Four particles with an exponential well in two dimensions: the lowest level of each permutation symmetry

Four particles of equal mass move in the two-dimensional continuum at zero total momentum, with H = Σpᵢ²/2m + Σv(rᵢⱼ) over 6 pairs and v(r) = −4 exp(−r). Units are ħ = m = 1. Functions of their positions are sorted by Young diagrams, from the symmetric [4] to the antisymmetric [1,1,1,1]. Bound the bottom E of the spectrum for each diagram. Which orderings follow?

Bounds and ranges are rounded outwards (lower ends down, upper ends up). Gaps come from the printed numbers.

Pairs. At zero total momentum H is the sum over pairs of ap² + v with a = 2/4 (Hall–Post), so an even pair is above that operator's lowest even level, and an odd pair above its lowest odd one (0 if there is none). These are at least −1.364 and −0.301. On average, even pairs outnumber odd ones by the diagram's content, Σ(column − row).
Stars. H is also half the sum, over each choice of a central particle, of the others moving independently around it in ap² + v with a = 1/3 (Lévy-Leblond). They must fill its levels as if each column of the diagram were one kind of fermion. Let Fₙ be the sum of the lowest n states; labels such as 1p count the levels within a partial wave. A column of length n then contributes [(4 − n)Fₙ + nFₙ₋₁]/2. The lowest states are at or above −1.608 (1s) and −0.547 (1p ×2).
diagram | content | even, odd pairs | pairs: E ≥
[4] | 6 | 6, 0 | −8.184
[3,1] | 2 | 4, 2 | −6.058
[2,2] | 0 | 3, 3 | −4.995
[2,1,1] | −2 | 2, 4 | −3.932
[1,1,1,1] | −6 | 0, 6 | −1.806
Stars beat pairs for none of these; for [1,1,1,1] they give 2 F₃ ≥ −5.404.

Upper bounds come from one determinant for each column, a product that has exactly that symmetry because the columns fill nested sets of oscillator orbitals, the lowest being exp(−r²/2s), filled in the order x, y, xx, xy, …. With Q quanta, their internal kinetic energy is (Q + 3)/2s, and their potential energy is a sum of Talmi integrals Iₖ, the means of v in the densities r²ᵏ exp(−r²/2s). As v is concave in r², any tangent α + λr² lies above it, and that solvable problem bounds E from the same side (envelope theory). The gap to the best lower bound is relative to the size of the lower bound.
diagram | Q | ⟨V⟩ | s | E ≤ | envelope: E ≤ | gap
[4] | 0 | 6I₀ | 0.398 | −8.002 | −6.110 | 2.2%
[3,1] | 1 | 4I₀ + 2I₁ | 0.518 | −5.633 | −3.581 | 7.0%
[2,2] | 2 | (11/4)I₀ + (5/2)I₁ + (3/4)I₂ | 0.669 | −3.742 | −1.668 | 25%
[2,1,1] | 2 | 2I₀ + 4I₁ | 0.66 | −3.498 | −1.668 | 11%
[1,1,1,1] | 4 | (25/4)I₁ − (5/2)I₂ + (9/4)I₃ | 1.18 | −0.779 | – | 57%

What follows. The bounds order 9 of the 10 pairs of diagrams, through chains of these steps: [4] is below [3,1]; [3,1] is below [2,2] and [2,1,1]; [2,2] and [2,1,1] are below [1,1,1,1]. The step from [4] to [3,1] costs between 1.94 and 2.56.